Ground-state bootstrap of a triangle of double wells

On the whole of ℝ³, with ħ = 1, H = ½(p_x² + p_y² + p_z²) + V and
  V = −2(x² + y² + z²) + (x⁴ + y⁴ + z⁴) − (xy + xz + yz).
Bound the ground energy E₀ on both sides.

Bounds, including derived ones, are rounded outwards (lower ones down, upper ones up). Widths, growth factors and percentages come from the printed numbers, and keep two significant digits.

Expanded, V = x⁴ + y⁴ + z⁴ − 2x² − xy − xz − 2y² − yz − 2z². The ground state is invariant under (x, y, z) → (−x, −y, −z), (y, z) → (z, y) and (x, y) → (y, x). The partial derivatives of V are
  V_x = 4x³ − 4x − y − z
  V_y = 4y³ − x − 4y − z
  V_z = 4z³ − x − y − 4z
Stationarity, ⟨[H, O]⟩ = 0, gives
  O = xp_x: ⟨p_x²⟩ = 4⟨x⁴⟩ − 4⟨x²⟩ − ⟨xy⟩ − ⟨xz⟩
So E₀ = ⟨ε⟩, with ε = 3x⁴ + 3y⁴ + 3z⁴ − 4x² − 2xy − 2xz − 4y² − 2yz − 4z².

Every state has ⟨O†O⟩ ≥ 0, and the ground state also has ⟨O†[H, O]⟩ ≥ 0, as O cannot lower its energy. For O = ∂_x + W, with a polynomial W, these are ⟨P⟩ ≥ 0 and ⟨N⟩ ≥ 0, where
  P = xV_x + W² − W_x, N = ½V_xx − 2WV_x + 0.5|∇W|², and likewise in the other variables.

From below:
  O = ∂_x + 1.2x − 0.5y − 0.5z: P₁ = 4x⁴ − 2.56x² − 2.2xy − 2.2xz + 0.25y² + 0.5yz + 0.25z² − 1.2
  O = ∂_y − 0.5x + 1.2y − 0.5z: P₂ = 4y⁴ + 0.25x² − 2.2xy + 0.5xz − 2.56y² − 2.2yz + 0.25z² − 1.2
  O = ∂_z − 0.5x − 0.5y + 1.2z: P₃ = 4z⁴ + 0.25x² + 0.5xy − 2.2xz + 0.25y² − 2.2yz − 2.56z² − 1.2
  ε − 0.5P₁ − 0.5P₂ − 0.5P₃ = x⁴ + y⁴ + z⁴ − 2.97x² − 0.05xy − 0.05xz − 2.97y² − 0.05yz − 2.97z² + 1.8
This equals −5.2 + Σ vᵀGv, where the positive pivots of G's Gaussian elimination show that it is a sum of squares:
  v = (z², y², x², 1), G = [1, 0, 0, −1.5125; 0, 1, 0, −1.5125; 0, 0, 1, −1.5125; −1.5125, −1.5125, −1.5125, 7], pivots ≈ 1.0, 1.0, 1.0, 0.14
  v = (z, y, x), G = [0.055, −0.025, −0.025; −0.025, 0.055, −0.025; −0.025, −0.025, 0.055], pivots ≈ 0.055, 0.044, 0.013
Hence E₀ ≥ −5.2.

From above:
  O = ∂_x + 2.4x: N₄ = −19.2x⁴ + 25.2x² + 4.8xy + 4.8xz + 0.88
  O = ∂_y + 2.4y: N₅ = −19.2y⁴ + 4.8xy + 25.2y² + 4.8yz + 0.88
  O = ∂_z + 2.4z: N₆ = −19.2z⁴ + 4.8xz + 4.8yz + 25.2z² + 0.88
  −ε − 0.17N₄ − 0.17N₅ − 0.17N₆ = 0.264x⁴ + 0.264y⁴ + 0.264z⁴ − 0.284x² + 0.368xy + 0.368xz − 0.284y² + 0.368yz − 0.284z² − 0.4488
This equals −1.1 + vᵀGv:
  v = (z², yz, y², xz, xy, x², 1), G = [0.264, 0, −0.06, 0, −0.09, −0.06, −0.142; 0, 0.12, 0, 0.09, 0.09, −0.09, 0.184; −0.06, 0, 0.264, −0.09, 0, −0.06, −0.142; 0, 0.09, −0.09, 0.12, 0.09, 0, 0.184; −0.09, 0.09, 0, 0.09, 0.12, 0, 0.184; −0.06, −0.09, −0.06, 0, 0, 0.264, −0.142; −0.142, 0.184, −0.142, 0.184, 0.184, −0.142, 0.6512], pivots ≈ 0.26, 0.12, 0.25, 0.020, 0.0088, 0.066, 0.12
Hence E₀ ≤ 1.1.

Give weight 1 to x, y and z and weight 2 to each momentum. Both conditions, for all O up to a total weight, and stationarity, for products of two such O, form a semidefinite program in the moments. Its least and greatest ⟨H⟩ bound E₀, and its duals are checked exactly. The width between the bounds is relative to the zero-point energy, E₀ − min V ≈ 5.07.

constraints | free moments | lower | upper | width | seconds
⟨V⟩ with position moments only | 6 | −6.7501 | none | — | 0.03
weight 2, without ⟨O†[H, O]⟩ ≥ 0 | 6 | −4.99 | none | — | 0.03
weight 2 (13 operators) | 6 | −4.99 | 0.76 | 1.1 | 0.06
weight 3 (32 operators) | 15 | −1.87 | 0.03 | 0.37 | 0.1
weight 4 (71 operators) | 29 | −1.694 | −1.21 | 0.095 | 0.5
weight 5 (140 operators) | 54 | −1.6788 | −1.643 | 0.0071 | 4
weight 6 (259 operators) | 92 | −1.677700 | −1.665 | 0.0025 | 27

Trial states give E₀ ≤ −1.642 (Hartree product) and E₀ ≤ −1.677639 (34 oscillator states a variable). The bootstrap's upper bound passes the first at weight 5.

With constraints left out at weight 5, each bound's distance from the opposite end of the best interval, [−1.677700, −1.677639], grows by the factor in brackets:

restriction | lower | upper
momenta appear in no product | −2.01 (×290) | 0.28 (×56)
no product of two momenta | −1.694 (×14) | −1.30 (×11)
no O above weight 2 mixes variables | −1.720 (×36) | −0.87 (×23)
⟨O†[H, O]⟩ ≥ 0 only to weight 4, stationarity kept | −1.694 (×14) | −1.21 (×13)
⟨O†O⟩ only to weight 4 | −1.6816 (×3.4) | −1.51 (×4.8)

The same constraints bound other means. The further columns are uncertified.

mean of | certified at weight 5 | a loose optimum at weight 2, without ⟨O†[H, O]⟩ ≥ 0 | Hartree product state
x² | [1.132, 1.162] | 1.504 | 1.17
xy | [0.949, 0.989] | 1.22 | 0.99
x⁴ | [1.959, 2.024] | 2.262 | 2.04
p_x² | [1.405, 1.469] | 0.60 | 1.49

The loose optimum has ⟨x⁴⟩/⟨x²⟩² = 1.00, as if |x| took a single value, while the true ratio is in [1.45, 1.58]. The covariance of x and y is in [0.949, 0.989], so they are correlated. A Gaussian with variances 0.16, 0.16 and 0.16, centred at (1, 1, 1), gives E₀ ≤ −1.505, above the best upper bound by 3.4% of the zero-point energy.